Sharing the kinetic energy among the terms of the potential r^(3/2) + r⁶ in two dimensions

In the continuum in two dimensions, H = −∇² + V(r) (ħ = 1, mass ½), with V(r) = r^(3/2) + r⁶. Bound the lowest level E for |m| = 1, |m| = 2 and |m| = 4 by splitting H into two one-term problems. Errors, in brackets, are relative to the kinetic energy.

Bounds are rounded outwards (lower ones down, upper ones up), and the scaled levels ε are rounded down. Errors come from the printed numbers.

Give each term a share x of T = −∇². The lowest level of a sum is at least the sum of the lowest levels, which by scaling are x^(3/7) ε for r^(3/2) and x^(3/4) ε for r⁶. Each ε is the level for coefficients of unit size. It depends on λ, where the centrifugal term is (λ² − ¼)/r². Validated node counts bound ε from below. The best shares make ⟨T⟩ equal in the pieces' own ground states. Next, λ²/r² can have its own shares y, so that a piece's kinetic part is proportional to x(−d²/dr² − 1/(4r²)) + yλ²/r², and its own λ is λ√(y/x). The best y make the pieces agree on ⟨1/r²⟩ too. Moments are uncertified, as is a piece's slack, which is its energy in the true state minus its lowest level. Errors are measured from the middle of the true level's interval.

For |m| = 1, λ = 1, and the true level has 7.1569 < E < 7.1570, ⟨T⟩ ≈ 4.89 and ⟨1/r²⟩ ≈ 2.19. With ε = 3.49335 and 6.29849, equal shares give 2.596 + 3.745, or E ≥ 6.34 (17%), and ⟨T⟩ ≈ 2.22 and 5.62. Shares 0.126 and 0.874 give 1.4378 + 5.6934, or E ≥ 7.131 (0.53%), with ⟨T⟩ ≈ 4.89 and 4.89, and ⟨1/r²⟩ ≈ 2.52 and 2.14. With both kinds of share:
term | x | y | own λ | ε | level | ⟨1/r²⟩ | share of slack
r^(3/2) | 0.097 | 0.166 | 1.3082 | 3.96305 | 1.45811 | 2.19 | 91%
r⁶ | 0.903 | 0.834 | 0.96103 | 6.13805 | 5.68586 | 2.19 | 9%
This sums to E ≥ 7.143 (0.29%), so y removes 46% of the error. The radial function r exp(−½(r/b)²) has ⟨H⟩ ≈ 2/b² + 1.60836b^(3/2) + 24b⁶. At b = 0.629 that is 5.055 + 0.802 + 1.486, so E ≤ 7.35 (3.9%). The radial function r exp(−½(r/b)^2.6) has ⟨H⟩ ≈ 3.10952/b² + 1.18729b^(3/2) + 5.58796b⁶. At b = 0.796 that is 4.9076 + 0.8432 + 1.4215, so E ≤ 7.173 (0.33%).

For |m| = 2, λ = 2, and the true level has 11.88573 < E < 11.88574, ⟨T⟩ ≈ 8.32 and ⟨1/r²⟩ ≈ 1.27. With ε = 4.98674 and 10.8219, equal shares give 3.7051 + 6.4347, or E ≥ 10.13 (21%), and ⟨T⟩ ≈ 3.18 and 9.65. Shares 0.0928 and 0.9072 give 1.8003 + 10.0596, or E ≥ 11.859 (0.32%), with ⟨T⟩ ≈ 8.31 and 8.32, and ⟨1/r²⟩ ≈ 1.41 and 1.25. With both kinds of share:
term | x | y | own λ | ε | level | ⟨1/r²⟩
r^(3/2) | 0.062 | 0.115 | 2.7238 | 6.02189 | 1.82889 | 1.27
r⁶ | 0.938 | 0.885 | 1.9427 | 10.5426 | 10.04847 | 1.27
This sums to E ≥ 11.8773 (0.10%), so y removes 68% of the error. The radial function r² exp(−½(r/b)^2.7) has ⟨H⟩ ≈ 5.32082/b² + 1.475425b^(3/2) + 9.65793b⁶. At b = 0.799 that is 8.3346 + 1.0537 + 2.5128, so E ≤ 11.902 (0.20%).

For |m| = 4, λ = 4, and the true level has 23.26236 < E < 23.26237, ⟨T⟩ ≈ 16.7 and ⟨1/r²⟩ ≈ 0.783. With ε = 7.78024 and 21.9019, equal shares give 5.78 + 13.02, or E ≥ 18.8 (27%), and ⟨T⟩ ≈ 4.95 and 19.5. Shares 0.0598 and 0.9402 give 2.3266 + 20.9121, or E ≥ 23.238 (0.15%), with ⟨T⟩ ≈ 16.7 and 16.7, and ⟨1/r²⟩ ≈ 0.844 and 0.780. With both kinds of share:
term | x | y | own λ | ε | level | ⟨1/r²⟩
r^(3/2) | 0.035 | 0.0691 | 5.6204 | 9.92253 | 2.35859 | 0.784
r⁶ | 0.965 | 0.9309 | 3.9287 | 21.4654 | 20.89943 | 0.783
This sums to E ≥ 23.2580 (0.026%), so y removes 82% of the error. The radial function r⁴ exp(−½(r/b)^2.7) has ⟨H⟩ ≈ 9.87727/b² + 2.00238b^(3/2) + 25.2598b⁶. At b = 0.769 that is 16.7026 + 1.3503 + 5.2238, so E ≤ 23.277 (0.088%).